From DQ towards DQG, one inequality at a time: H₂CNBr, (4e, 4o)

The model geometry is planar Cs, with these bond lengths in Å: C–N 1.27; N–Br 1.89; C–H1 1.09; C–H2 1.09. Angles: Br–N–C 115°, H1–C–N 126°, H2–C–N 116°. Dihedral: H1–C–N–Br 0°. H is the Coulomb Hamiltonian of 4 electrons in the 4 natural orbitals of a ¹A′ CASSCF/cc-pVDZ solution, with 23 inner orbitals (18 a′, 5 a″) kept full. This finite model is defined by its integrals in double precision, and its lower bounds say nothing about the continuum.

Orbitals (Cs labels; main atomic weights):
1 (a′): σ(C–H2); H2 1s 43%, C 2p 40%
2 (a″): π(C–N); N 2p 54%, C 2p 44%
3 (a″): π*(C–N); C 2p 56%, N 2p 43%
4 (a′): σ*(C–H2); H2 1s 54%, C 2p 24%

The determinant Φ with occupations |2200⟩ lies at −2665.8098 hartree. E is H's lowest singlet eigenvalue, in millihartree (mEh) from there, and −E will be called the correlation energy. Starting from the DQ lower bound, how much does each short violated inequality of type G buy?

Energy bounds are rounded outwards (lower ones down, upper ones up). The gaps and percentages that follow come from the printed numbers.

⟨H⟩ is linear in the one- and two-electron density matrices (the moments), so its minimum under conditions that every state obeys is a lower bound, here certified in interval arithmetic. The minimizing moments are called the optimum. With annihilators a, occupations n = a†a and their total N, ⟨B†B⟩ ≥ 0 for any linear combination B of monomials aa (D), a†a† (Q) or a†a (G). The moments are spin-invariant, and obey the sum rules ⟨X(N − 4)⟩ = ⟨XS_z⟩ = 0 for X = 1 or a†a.

Full CI (12 ¹A′ functions) gives a state Ψ with the leading weights |2200⟩ 0.946, |2020⟩ 0.044, |0202⟩ 0.0078, |1111⟩ 0.0017, |0022⟩ 0.00040 and occupations 1.982, 1.910, 0.090, 0.018. Ψ proves E ≤ −52.274 and is numerically exact, so a lower bound's gap to that is its own slack. DQ gives E ≥ −80.8, a gap of 55% of the correlation energy, and DQG gives E ≥ −54.076 (3.4%, in 0.03 s). Each step below finds a few monomials that expose a violation in the last optimum, imposes the condition on all their combinations (a small block of its matrix), and minimizes again. Progress is given as a share of the way from DQ to DQG. Moments are uncertified, and those of the DQ optimum include the occupations 1.953, 1.920, 0.080, 0.047.

Step 1. The optimum violates G on orbitals 1 [σ(C–H2)], 2 [π(C–N)], 3 [π*(C–N)] and 4 [σ*(C–H2)]. Take B₁ = a†₃↑a₂↑, B₂ = a†₂↓a₃↓ and B₃ = a†₁↑a₄↑.
rounded mean of | Ψ | DQ
B₁†B₁ = n₂↑(1−n₃↑) = n₂↑ − n₂↑n₃↑ | 0.955 | 0.960
B₂†B₂ = (1−n₂↓)n₃↓ = n₃↓ − n₂↓n₃↓ | 0.045 | 0.040
B₃†B₃ = (1−n₁↑)n₄↑ = n₄↑ − n₁↑n₄↑ | 0.009 | 0.024
B₁†B₂ = a†₂↑a₃↑a†₂↓a₃↓ = a†₂↑a†₂↓a₃↓a₃↑ | −0.205 | −0.210
B₁†B₃ = a†₂↑a₃↑a†₁↑a₄↑ = −a†₁↑a†₂↑a₄↑a₃↑ | −0.005 | −0.149
B₂†B₃ = a†₃↓a₂↓a†₁↑a₄↑ = −a†₁↑a†₃↓a₄↑a₂↓ | 0.001 | −0.002
For B = B₁ + 2B₂ + 2B₃, the last column gives ⟨B†B⟩ = 0.960 + 4×0.040 + 4×0.024 − 4×0.210 − 4×0.149 − 8×0.002 = −0.236, against 0.339 in Ψ. Then E ≥ −67.8, up by 13.0, and 49% of the way.

Step 2. The optimum violates G on orbitals 1 [σ(C–H2)], 2 [π(C–N)], 3 [π*(C–N)] and 4 [σ*(C–H2)]. Take B₁ = a†₄↓a₁↓, B₂ = a†₃↓a₂↓ and B₃ = a†₁↑a₄↑.
rounded mean of | Ψ | after step 1
B₁†B₁ = n₁↓(1−n₄↓) = n₁↓ − n₁↓n₄↓ | 0.990 | 0.981
B₂†B₂ = n₂↓(1−n₃↓) = n₂↓ − n₂↓n₃↓ | 0.955 | 0.959
B₃†B₃ = (1−n₁↑)n₄↑ = n₄↑ − n₁↑n₄↑ | 0.009 | 0.019
B₁†B₂ = a†₁↓a₄↓a†₃↓a₂↓ = −a†₁↓a†₃↓a₄↓a₂↓ | 0.007 | 0.017
B₁†B₃ = a†₁↓a₄↓a†₁↑a₄↑ = a†₁↑a†₁↓a₄↓a₄↑ | −0.090 | −0.127
B₂†B₃ = a†₂↓a₃↓a†₁↑a₄↑ = −a†₁↑a†₂↓a₄↑a₃↓ | −0.022 | −0.112
For B = B₁ + B₂ + 7B₃, the last column gives ⟨B†B⟩ = 0.981 + 0.959 + 49×0.019 + 2×0.017 − 14×0.127 − 14×0.112 = −0.441, against 0.832 in Ψ. Then E ≥ −59.7, up by 8.1, and 79% of the way.

Step 3. The optimum violates G on orbitals 1 [σ(C–H2)] and 2 [π(C–N)]. Take B₁ = a†₂↑a₁↓ and B₂ = a†₁↑a₂↓.
rounded mean of | Ψ | after step 2
B₁†B₁ = n₁↓(1−n₂↑) = n₁↓ − n₁↓n₂↑ | 0.0437 | 0.0340
B₂†B₂ = (1−n₁↑)n₂↓ = n₂↓ − n₁↑n₂↓ | 0.0080 | −0.0008
B₁†B₂ = a†₁↓a₂↑a†₁↑a₂↓ = −a†₁↑a†₁↓a₂↓a₂↑ | −0.0032 | −0.0116
The last column's −0.0008 for B₂ is already impossible, and the cross term makes it worse. For B = B₁ + 2B₂, ⟨B†B⟩ = 0.0340 − 4×0.0008 − 4×0.0116 = −0.0156, against 0.0629 in Ψ. Then E ≥ −59.5, up by 0.2, and 80% of the way.

Step 4. The optimum violates G on orbitals 1 [σ(C–H2)], 2 [π(C–N)], 3 [π*(C–N)] and 4 [σ*(C–H2)]. Take B₁ = a†₃↓a₂↓, B₂ = a†₂↑a₃↑ and B₃ = a†₁↑a₄↑.
rounded mean of | Ψ | after step 3
B₁†B₁ = n₂↓(1−n₃↓) = n₂↓ − n₂↓n₃↓ | 0.955 | 0.952
B₂†B₂ = (1−n₂↑)n₃↑ = n₃↑ − n₂↑n₃↑ | 0.045 | 0.048
B₃†B₃ = (1−n₁↑)n₄↑ = n₄↑ − n₁↑n₄↑ | 0.009 | 0.014
B₁†B₂ = a†₂↓a₃↓a†₂↑a₃↑ = a†₂↑a†₂↓a₃↓a₃↑ | −0.205 | −0.205
B₁†B₃ = a†₂↓a₃↓a†₁↑a₄↑ = −a†₁↑a†₂↓a₄↑a₃↓ | −0.022 | −0.061
B₂†B₃ = a†₃↑a₂↑a†₁↑a₄↑ = −a†₁↑a†₃↑a₄↑a₂↑ | 0.007 | −0.003
For B = B₁ + 3B₂ + 3B₃, the last column gives ⟨B†B⟩ = 0.952 + 9×0.048 + 9×0.014 − 6×0.205 − 6×0.061 − 18×0.003 = −0.140, against 0.205 in Ψ. Then E ≥ −59.5, with no visible gain.

Step 5. The optimum violates G on orbitals 1 [σ(C–H2)], 2 [π(C–N)] and 4 [σ*(C–H2)]. Take B₁ = a†₂↑a₁↓, B₂ = a†₂↑a₄↓ and B₃ = a†₁↑a₂↓.
rounded mean of | Ψ | after step 4
B₁†B₁ = n₁↓(1−n₂↑) = n₁↓ − n₁↓n₂↑ | 0.0437 | 0.0367
B₂†B₂ = (1−n₂↑)n₄↓ = n₄↓ − n₂↑n₄↓ | 0.0009 | 0.0079
B₃†B₃ = (1−n₁↑)n₂↓ = n₂↓ − n₁↑n₂↓ | 0.0080 | 0.0027
B₁†B₂ = (1 − n₂↑)a†₁↓a₄↓ | −0.0006 | −0.0152
B₁†B₃ = a†₁↓a₂↑a†₁↑a₂↓ = −a†₁↑a†₁↓a₂↓a₂↑ | −0.0032 | −0.0099
B₂†B₃ = a†₄↓a₂↑a†₁↑a₂↓ = −a†₁↑a†₄↓a₂↓a₂↑ | 0.0000 | 0.0000
For B = B₁ + 2B₂ + 2B₃, the last column gives ⟨B†B⟩ = 0.0367 + 4×0.0079 + 4×0.0027 − 4×0.0152 − 4×0.0099 + 8×0.0000 = −0.0213, against 0.0641 in Ψ. Then E ≥ −59.3, up by 0.2, and 80% of the way.

Step 6. The optimum violates G on orbitals 1 [σ(C–H2)], 3 [π*(C–N)] and 4 [σ*(C–H2)]. Take B₁ = a†₄↓a₁↓, B₂ = n₃↑ and B₃ = a†₁↑a₄↑.
rounded mean of | Ψ | after step 5
B₁†B₁ = n₁↓(1−n₄↓) = n₁↓ − n₁↓n₄↓ | 0.9905 | 0.9864
B₂†B₂ = n₃↑ | 0.0451 | 0.0465
B₃†B₃ = (1−n₁↑)n₄↑ = n₄↑ − n₁↑n₄↑ | 0.0087 | 0.0136
B₁†B₂ = n₃↑a†₁↓a₄↓ | −0.0006 | −0.0148
B₁†B₃ = a†₁↓a₄↓a†₁↑a₄↑ = a†₁↑a†₁↓a₄↓a₄↑ | −0.0898 | −0.0969
B₂†B₃ = n₃↑a†₁↑a₄↑ | −0.0006 | −0.0164
For B = B₁ + 3B₂ + 8B₃, the last column gives ⟨B†B⟩ = 0.9864 + 9×0.0465 + 64×0.0136 − 6×0.0148 − 16×0.0969 − 48×0.0164 = −0.1511, against 0.4840 in Ψ. Then E ≥ −59.2, up by 0.1, and 81% of the way.

Step 7. The optimum violates G on orbitals 1 [σ(C–H2)] and 3 [π*(C–N)]. Take B₁ = a†₃↑a₃↓ and B₂ = a†₁↑a₁↓.
rounded mean of | Ψ | after step 6
B₁†B₁ = (1−n₃↑)n₃↓ = n₃↓ − n₃↑n₃↓ | 0.0008 | 0.0012
B₂†B₂ = (1−n₁↑)n₁↓ = n₁↓ − n₁↑n₁↓ | 0.0008 | 0.0006
B₁†B₂ = a†₃↓a₃↑a†₁↑a₁↓ = a†₁↑a†₃↓a₃↑a₁↓ | 0.0002 | 0.0027
In the last column the cross term's size exceeds the Cauchy–Schwarz limit √(0.0012×0.0006) = 0.0008. For B = B₁ − B₂, ⟨B†B⟩ = 0.0012 + 0.0006 − 2×0.0027 = −0.0036, against 0.0012 in Ψ. Then E ≥ −59.2, with no visible gain.

Step 8. The optimum violates G on orbitals 3 [π*(C–N)] and 4 [σ*(C–H2)]. Take B₁ = a†₄↑a₄↓ and B₂ = a†₃↑a₃↓.
rounded mean of | Ψ | after step 7
B₁†B₁ = (1−n₄↑)n₄↓ = n₄↓ − n₄↑n₄↓ | 0.0008 | 0.0037
B₂†B₂ = (1−n₃↑)n₃↓ = n₃↓ − n₃↑n₃↓ | 0.0008 | 0.0020
B₁†B₂ = a†₄↓a₄↑a†₃↑a₃↓ = a†₃↑a†₄↓a₄↑a₃↓ | −0.0008 | −0.0035
In the last column the cross term's size exceeds the Cauchy–Schwarz limit √(0.0037×0.0020) = 0.0027. For B = B₁ + B₂, ⟨B†B⟩ = 0.0037 + 0.0020 − 2×0.0035 = −0.0013, against 0.0000 in Ψ. Then E ≥ −59.2, with no visible gain.

Step 9. The optimum violates G on orbitals 1 [σ(C–H2)], 2 [π(C–N)] and 3 [π*(C–N)]. Take B₁ = a†₁↑a₃↑, B₂ = a†₁↓a₃↓ and B₃ = a†₁↑a₂↑.
rounded mean of | Ψ | after step 8
B₁†B₁ = (1−n₁↑)n₃↑ = n₃↑ − n₁↑n₃↑ | 0.0009 | 0.0084
B₂†B₂ = (1−n₁↓)n₃↓ = n₃↓ − n₁↓n₃↓ | 0.0009 | 0.0084
B₃†B₃ = (1−n₁↑)n₂↑ = n₂↑ − n₁↑n₂↑ | 0.0088 | 0.0053
B₁†B₂ = a†₃↑a₁↑a†₁↓a₃↓ = −a†₁↓a†₃↑a₃↓a₁↑ | −0.0002 | −0.0012
B₁†B₃ = (1 − n₁↑)a†₃↑a₂↑ | −0.0001 | −0.0062
B₂†B₃ = a†₃↓a₁↓a†₁↑a₂↑ = −a†₁↑a†₃↓a₂↑a₁↓ | 0.0000 | −0.0033
For B = 2B₁ + B₂ + 3B₃, the last column gives ⟨B†B⟩ = 4×0.0084 + 0.0084 + 9×0.0053 − 4×0.0012 − 12×0.0062 − 6×0.0033 = −0.0093, against 0.0817 in Ψ. Then E ≥ −59.2, with no visible gain.

Step 10. The optimum violates G on orbitals 1 [σ(C–H2)], 2 [π(C–N)], 3 [π*(C–N)] and 4 [σ*(C–H2)]. Take B₁ = a†₃↑a₁↓, B₂ = a†₂↑a₁↓ and B₃ = a†₂↑a₄↓.
rounded mean of | Ψ | after step 9
B₁†B₁ = n₁↓(1−n₃↑) = n₁↓ − n₁↓n₃↑ | 0.9468 | 0.9492
B₂†B₂ = n₁↓(1−n₂↑) = n₁↓ − n₁↓n₂↑ | 0.0437 | 0.0367
B₃†B₃ = (1−n₂↑)n₄↓ = n₄↓ − n₂↑n₄↓ | 0.0009 | 0.0071
B₁†B₂ = −n₁↓a†₂↑a₃↑ | 0.0000 | −0.0030
B₁†B₃ = a†₁↓a₃↑a†₂↑a₄↓ = a†₁↓a†₂↑a₄↓a₃↑ | 0.0222 | 0.0648
B₂†B₃ = (1 − n₂↑)a†₁↓a₄↓ | −0.0006 | −0.0121
For B = B₁ − 4B₂ − 12B₃, the last column gives ⟨B†B⟩ = 0.9492 + 16×0.0367 + 144×0.0071 + 8×0.0030 − 24×0.0648 − 96×0.0121 = −0.1340, against 1.1852 in Ψ. Then E ≥ −59.1, up by 0.1, and 81% of the way.

Some later steps, taken in the same way:
step | type | the block's lowest eigenvalue | E ≥ | of the way | gap over −E
15 | G | −0.000094 | −59.1 | 81% | 13%

At step 10, withdrawing the block of step 1, 2, 3, 4, 5, 6, 7, 8, 9 or 10 would cost 3.4, 7.1, under 0.1, 0.1, 0.1, 0.2, under 0.1, under 0.1, 0.1 or 0.1 mEh. After step 15 the search finds nothing more to add. After step 15, the whole matrix still has an eigenvalue of −0.031 in G.